The magnetization curve of the spin-½ Heisenberg para-phenylene chain

Each cell n ∈ ℤ has spins aₙ, bₙ, cₙ, dₙ, fₙ and gₙ of length ½ (ħ = 1), and

H = H₀ − h Sᶻ_total, with H₀ = Σₙ [aₙ·bₙ + aₙ·cₙ + bₙ·dₙ + cₙ·fₙ + dₙ·gₙ + fₙ·gₙ + gₙ·aₙ₊₁].

Bound M, the ground state's Sᶻ per cell, for h ≥ 0.

Bounds on energies, M and h are rounded outwards (lower ones down, upper ones up). Widths come from the printed bounds.

Let e(h) be the ground-state energy per cell. At h = 2.2, the translates of

K = a₁·b₁ + a₁·c₁ + b₁·d₁ + c₁·f₁ + d₁·g₁ + f₁·g₁ + g₁·a₂ − 1.4 aᶻ₁ − 0.8 aᶻ₂ − 2.2 bᶻ₁ − 2.2 cᶻ₁ − 2.2 dᶻ₁ − 2.2 fᶻ₁ − 2.2 gᶻ₁

add up to H. The lowest sectors of K begin at −4.162 for total Sᶻ = ½ (35 states), −5.0954 for 3/2 (21), −5.088 for 5/2 (7) and −4.85 for 7/2 (1). So e(2.2) ≥ −5.096.

Below, L ≤ e comes in the same way from clusters of up to ten spins, with the best added operator that cancels between translates. These are separate certificates, which are not printed, and L(2.2) = −5.063 improves on the bound from K. A matrix-product state with ⟨H₀⟩ ≤ ε and magnetization m (both rounded safely) gives e ≤ U = ε − hm, rounded up. Reversing all spins shows that M ≥ 0 for h > 0. A ground state at h is a trial state at h′, so (h′ − h)M ≤ U(h) − L(h′), and the best h′ on each side gives the last column. A cluster certificate proves M = 3 for h > 2.501.

h | ε | m | U | L | proved M
0 | −2.9079 | 0 | −2.9079 | −2.941 | within ±0.15
0.2 | −2.9079 | 0 | −2.9079 | −2.946 | 0 to 0.28
0.4 | −2.8583 | 0.1384 | −2.9136 | −2.966 | 0 to 0.50
0.6 | −2.7556 | 0.3437 | −2.9618 | −3.016 | 0.03 to 0.74
0.8 | −2.5676 | 0.6099 | −3.0555 | −3.112 | 0.22 to 0.98
1 | −2.2176 | 1 | −3.2176 | −3.254 | 0.52 to 1.11
1.2 | −2.2176 | 1 | −3.4176 | −3.445 | 0.81 to 1.22
1.4 | −1.9605 | 1.1874 | −3.6228 | −3.661 | 0.92 to 1.58
1.6 | −1.3901 | 1.5694 | −3.9011 | −3.938 | 1.20 to 1.92
1.8 | −0.6501 | 2 | −4.2501 | −4.286 | 1.56 to 2.04
2 | −0.6501 | 2 | −4.6501 | −4.669 | 1.82 to 2.07
2.2 | −0.6501 | 2 | −5.0501 | −5.063 | 1.91 to 2.28
2.4 | 0.4113 | 2.4572 | −5.4859 | −5.505 | 2.11 to 2.83
2.6 | 1.75 | 3 | −6.05 | −6.05 | 3

The trial states stay at m ≈ 0 from h = 0 to 0.2, but with U − L up to 0.0381 there, M is held only loosely. The trial state at h = 0 has, averaged over n, ⟨aₙ·bₙ⟩ = −0.427, ⟨aₙ·cₙ⟩ = −0.427, ⟨bₙ·dₙ⟩ = −0.483, ⟨cₙ·fₙ⟩ = −0.483, ⟨dₙ·gₙ⟩ = −0.427, ⟨fₙ·gₙ⟩ = −0.427 and ⟨gₙ·aₙ₊₁⟩ = −0.231.

The trial states stay at m ≈ 1 (1/3 of saturation) from h = 1 to 1.2, but with U − L up to 0.0364 there, M is held only loosely. The trial state at h = 1 has, averaged over n, ⟨aᶻₙ⟩ = 0.087, ⟨bᶻₙ⟩ = 0.206, ⟨cᶻₙ⟩ = 0.206, ⟨dᶻₙ⟩ = 0.206, ⟨fᶻₙ⟩ = 0.206, ⟨gᶻₙ⟩ = 0.087, ⟨aₙ·bₙ⟩ = −0.357, ⟨aₙ·cₙ⟩ = −0.357, ⟨bₙ·dₙ⟩ = −0.272, ⟨cₙ·fₙ⟩ = −0.272, ⟨dₙ·gₙ⟩ = −0.357, ⟨fₙ·gₙ⟩ = −0.357 and ⟨gₙ·aₙ₊₁⟩ = −0.246.

The trial states stay at m ≈ 2 (2/3 of saturation) from h = 1.8 to 2.2, but with U − L up to 0.0359 there, M is held only loosely. The trial state at h = 1.8 has, averaged over n, ⟨aᶻₙ⟩ = 0.133, ⟨bᶻₙ⟩ = 0.433, ⟨cᶻₙ⟩ = 0.433, ⟨dᶻₙ⟩ = 0.433, ⟨fᶻₙ⟩ = 0.433, ⟨gᶻₙ⟩ = 0.133, ⟨aₙ·bₙ⟩ = −0.115, ⟨aₙ·cₙ⟩ = −0.115, ⟨bₙ·dₙ⟩ = 0.144, ⟨cₙ·fₙ⟩ = 0.144, ⟨dₙ·gₙ⟩ = −0.115, ⟨fₙ·gₙ⟩ = −0.115 and ⟨gₙ·aₙ₊₁⟩ = −0.479.

At h = 2, the rows 1.8 and 2.2 give (−4.286 + 4.6501)/0.2 ≤ M ≤ (−4.6501 + 5.063)/0.2. That interval depends on the cluster (a run of sites in the order a₁, b₁, c₁, d₁, f₁, g₁, a₂, …) as follows. The row a₁…a₂ beats the −5.096 of K on the same cluster, because K has only simple weights and no other added operator.

best of up to three clusters of each length, by the sum of both L | L(1.8) | L(2.2) | M(2) | width, as a part of saturation | time
a₁…a₂ | −4.453 | −5.092 | 0.98 to 2.21 | 41% | 0.1 s
c₁…d₂ | −4.309 | −5.112 | 1.70 to 2.31 | 20% | 0.3 s
a₁…c₂ | −4.302 | −5.068 | 1.74 to 2.09 | 12% | 1 s
first table (up to 10 spins) | −4.286 | −5.063 | 1.82 to 2.07 | 8.3% | 6 s

The rounded table can't prove an exactly flat plateau, but it limits how wide one can be. A state of magnetization M has ⟨H₀⟩ ≥ L + hM for every row of the first table. To be a ground state it must lie at or below every trial energy, which is possible only between the fields listed here for chosen values of M.

M | ⟨H₀⟩ ≥ | lowest h | highest h
0 | −2.941 | 0 | (−2.7556 + 2.941)/0.3437 ≤ 0.54
1 | −2.245 | (−2.245 + 2.5676)/(1 − 0.6099) ≥ 0.82 | (−1.3901 + 2.245)/(1.5694 − 1) ≤ 1.51
2 | −0.663 | (−0.663 + 1.3901)/(2 − 1.5694) ≥ 1.68 | (0.4113 + 0.663)/(2.4572 − 2) ≤ 2.35